Barta's bound for the XXZ model on a 15-site fragment of the simple cubic lattice

For 15 spins 1/2, H = Σ (SᵢˣSⱼˣ + SᵢʸSⱼʸ + 0.5 SᵢᶻSⱼᶻ) over 23 bonds: 1–2, 1–4, 1–6, 2–3, 2–7, 3–5, 3–8, 4–9, 5–11, 6–7, 6–9, 7–8, 7–10, 7–12, 8–11, 9–10, 9–13, 10–11, 10–14, 11–15, 12–14, 13–14, 14–15. Bound the lowest energy E with total Sᶻ = 1/2, and the step from E to the lowest energy with Sᶻ = 3/2.

Bounds are rounded outwards (lower ones down, upper ones up) unless marked “about”, and the stars' minima are rounded down. Errors and the step's range come from the printed bounds.

Rotating the sublattice {1,3,7,9,11,14} by π about z (Marshall) makes every exchange element −1/2, so E ≥ min Hψ/ψ for any ψ > 0 on the 6435 configurations with 7 spins down. If a counts antiparallel bonds, ψ = 1 has Hψ/ψ = 2.875 − 0.75a. As a is at most 21 and averages 23×2×7×8/(15×14) = 184/15, −12.875 ≤ E ≤ −6.325.

Take ψ = tᵃ with t = 1.19. Exchanging an antiparallel bond's spins adds −½t^(the change in a) to the diagonal energy. The worst configuration at each a:
a | configurations | down spins of the worst | Hψ/ψ
21 | 5 | {1,3,7,9,11,12,14} | −2.375 − ½(2t⁻² + 2t⁻³ + 12t⁻⁴ + 3t⁻⁵ + 2t⁻⁶) ≥ −7.648
20 | 3 | {1,3,6,7,9,11,14} | −2.125 − ½(t⁻¹ + 3t⁻² + 2t⁻³ + 10t⁻⁴ + 2t⁻⁵ + 2t⁻⁶) ≥ −7.463
19 | 23 | {3,4,6,7,11,13,14} | −1.875 − ½(2 + 2t⁻¹ + 6t⁻² + 3t⁻³ + 5t⁻⁴ + t⁻⁵) ≥ −8.181
18 | 38 | {3,4,6,10,11,12,13} | −1.625 − ½(2 + 4t⁻¹ + 7t⁻² + t⁻³ + 3t⁻⁴ + t⁻⁵) ≥ −8.032
17 | 161 | {1,3,6,9,11,12,14} | −1.375 − ½(t⁴ + t³ + 1 + t⁻¹ + 8t⁻² + 2t⁻³ + 3t⁻⁴) ≥ −8.307
16 | 226 | {1,3,9,10,11,12,14} | −1.125 − ½(t⁵ + t³ + 2 + 2t⁻¹ + 8t⁻² + 2t⁻³) ≥ −8.420
15 | 489 | {1,2,3,9,10,11,14} | −0.875 − ½(t⁵ + t⁴ + 3 + 4t⁻¹ + 6t⁻²) ≥ −8.371
14 | 858 | {1,3,5,9,10,12,14} | −0.625 − ½(2t³ + 4t² + 2 + t⁻¹ + 4t⁻² + t⁻³) ≥ −8.272
13 | 1083 | {1,2,3,10,11,13,14} | −0.375 − ½(t⁴ + t³ + 4t² + t + 2 + 2t⁻¹ + 2t⁻²) ≥ −8.194
12 | 1173 | {1,3,6,8,13,14,15} | −0.125 − ½(t⁴ + 5t² + 4t + 2) ≥ −8.048
11 | 1013 | {2,5,6,7,9,10,11} | 0.125 − ½(t⁶ + t³ + 5t² + 2t + 2) ≥ −7.868
10 | 722 | {5,6,7,9,10,11,12} | 0.375 − ½(3t⁴ + t³ + 5t² + t) ≥ −7.611
9 | 411 | {4,6…11} | 0.625 − ½(t⁶ + 3t⁴ + t³ + 3t² + t) ≥ −7.365
8 | 149 | {2,3,7,8,12,13,14} | 0.875 − ½(t⁵ + 3t⁴ + 2t³ + 2t²) ≥ −6.428
7 | 55 | {1,3,4,5,6,9,13} | 1.125 − ½(2t⁶ + 2t⁴ + 2t² + 1) ≥ −5.637
6 | 26 | {1,2,3,6,7,8,12} | 1.375 − ½(t⁷ + 2t⁵ + t⁴ + 2t³) ≥ −5.389
So E ≥ −8.420. Raising t worsens the row a = 16, and lowering it a = 17. Numerically, those values of a hold 11% and 14% of the true state's weight.

For comparison, a star of d bonds with Sᶻ = m has its lowest level at −Δ/4 − ½√((d+1)²/4 + (Δ² − 1)m²) if |m| ≤ (d − 1)/2, where Δ = 0.5 is the zz coupling. Its polarized states, at Δd/4, lie higher. H is the sum of the stars of 3, 4 and 5 bonds around {1,3,7,9,11,14}, with the minima −0.125 − 4/4, −0.125 − ½√(2.5² − 0.75×0.5²) and −0.125 − 6/4, so E ≥ −2×1.125 − 3×1.357 − 1.625 = −7.946.

The eigenvector certifies −7.34257 ≤ E ≤ −7.34256. Barta's and Rayleigh's bounds, each optimized, with parameters counted after symmetry and errors relative to that upper end:
  tᵃ (1 parameter): −8.419 (15%) and −7.183 (2.2%)
  a factor per bond and site (23 parameters, 0.2 s): −8.062 (9.8%) and −7.237 (1.4%)
  + pairs at distance 2 (45 parameters, 0.9 s): −7.705 (4.9%) and −7.321 (0.29%)
  + all pairs (59 parameters, 1 s): −7.623 (3.8%) and −7.330 (0.17%)
Rayleigh's best t is about 1.239, and at its unrounded value Barta's bound is about −8.7.

With 6 spins down, such functions give [−7.401, −7.033]. So by them alone the step lies between −7.401 + 7.33 = −0.071 and −7.033 + 7.623 = 0.59, which doesn't even show its sign. That sector's eigenvector certifies [−7.06859, −7.06858], and the two eigenvectors narrow the difference to [0.27397, 0.27399].